Bazley's bounds for two anyons with statistics parameter 1/3 in a trap, with dipolar repulsion

Two anyons in a plane gain the phase exp(iπα), α = 1/3, on exchange, and their wavefunction vanishes at contact. They have H = ½(p₁² + p₂² + r₁² + r₂²) + V in oscillator units, with V = 10/r³ at distance r. E is the lowest level with relative angular momentum α and an unexcited centre of mass.

Bounds are rounded outwards (lower ones down, upper ones up). Gaps come from the printed numbers.

Write the state as f(r) times the free r^(1/3) exp(−r²/4). On f, H = 7/3 + K + V, and means ⟨…⟩ have the weight r^(5/3) exp(−r²/2). Here Krᵏ = k rᵏ − k(k + 2/3) rᵏ⁻², so Kr² = −16/3 + 2r² and Kr⁴ = −(56/3)r² + 4r⁴. ⟨Krᵏ⟩ = 0 and ⟨r⟩ = μ = √2 Γ(11/6)/Γ(4/3) ≈ 1.489719 give ⟨r²⟩ = 8/3, ⟨r³⟩ = (11/3)μ, ⟨r⁴⟩ = 112/9, ⟨r⁵⟩ = (187/9)μ, ⟨r⁶⟩ = 2240/27, ⟨r⁷⟩ = (4301/27)μ, ⟨r⁸⟩ = 58240/81, ⟨r⁹⟩ = (124729/81)μ and ⟨r¹¹⟩ = (4365515/243)μ.

K has eigenfunctions f₀ = 1, f₁ = 1 − (3/8)r² and f₂ = 1 − (3/4)r² + (9/112)r⁴, at 0, 2 and 4, and ⟨f₁²⟩ = ⟨1 − (3/4)r² + (9/64)r⁴⟩ = 1 − 2 + 7/4 = 3/4 and ⟨f₂²⟩ = ⟨1 − (3/2)r² + (81/112)r⁴ − (27/224)r⁶ + (81/12544)r⁸⟩ = 1 − 4 + 9 − 10 + 65/14 = 9/14. If P projects on the first n, Schwarz's inequality gives Bazley's V ≥ P(PV⁻¹P)⁻¹P. K plus this smaller operator is an n × n matrix with all other levels untouched, so its levels are lower bounds. V⁻¹ = r³/10 needs
⟨f₀|r³|f₀⟩ = ⟨r³⟩ = (11/3)μ
⟨f₀|r³|f₁⟩ = ⟨r³ − (3/8)r⁵⟩ = (11/3)μ − (187/24)μ = −(33/8)μ
⟨f₁|r³|f₁⟩ = ⟨r³ − (3/4)r⁵ + (9/64)r⁷⟩ = (11/3)μ − (187/12)μ + (4301/192)μ = (671/64)μ
⟨f₀|r³|f₂⟩ = ⟨r³ − (3/4)r⁵ + (9/112)r⁷⟩ = (11/3)μ − (187/12)μ + (4301/336)μ = (99/112)μ
⟨f₁|r³|f₂⟩ = ⟨r³ − (9/8)r⁵ + (81/224)r⁷ − (27/896)r⁹⟩ = (11/3)μ − (187/8)μ + (12903/224)μ − (124729/2688)μ = −(1089/128)μ
⟨f₂|r³|f₂⟩ = ⟨r³ − (3/2)r⁵ + (81/112)r⁷ − (27/224)r⁹ + (81/12544)r¹¹⟩ = (11/3)μ − (187/6)μ + (12903/112)μ − (124729/672)μ + (623645/5376)μ = (32439/1792)μ.
Normalized, V⁻¹ ≈ [[0.5462, −0.7096, 0.1642], [−0.7096, 2.083, −1.825], [0.1642, −1.825, 4.195]], which is inverted before rounding.
n = 1 gives the level 10/((11/3)μ) ≈ 1.831 < 2, so E − 7/3 ≥ 1.830.
For n = 2, inverting and adding K gives [[3.2845, 1.1191], [1.1191, 2.8615]], with lowest eigenvalue 3.073 − √(0.2115² + 1.1191²) ≈ 1.934 < 4, so E − 7/3 ≥ 1.934.
For n = 3, inverting and adding K gives [[4.4697, 2.2140, 0.7884], [2.2140, 3.8729, 0.7283], [0.7884, 0.7283, 4.5244]], with lowest eigenvalue 1.937 < 6, so E − 7/3 ≥ 1.936.

Against the weight's r^(5/3), ⟨r⁻³⟩ diverges, so first-order theory gives no upper bound. Here are the bounds on E − 7/3, with gaps relative to V's shift of this level, about 1.95.
n | lower | below the final upper bound
1 | 1.830 | 6.3%
2 | 1.934 | 0.92%
4 | 1.940 | 0.61%
8 | 1.9489 | 0.16%
16 | 1.95162 | 0.019%
32 | 1.951972 | 0.00071%
The last step divides the gap by 0.019/0.00071 ≈ 27. Inner projections and Rayleigh–Ritz on 24 powers of r, odd ones included and the trial ones starting at r (0.25 s), give 1.9519858931 ≤ E − 7/3 ≤ 1.9519858971. Altogether 4.2853192264 ≤ E ≤ 4.2853192305.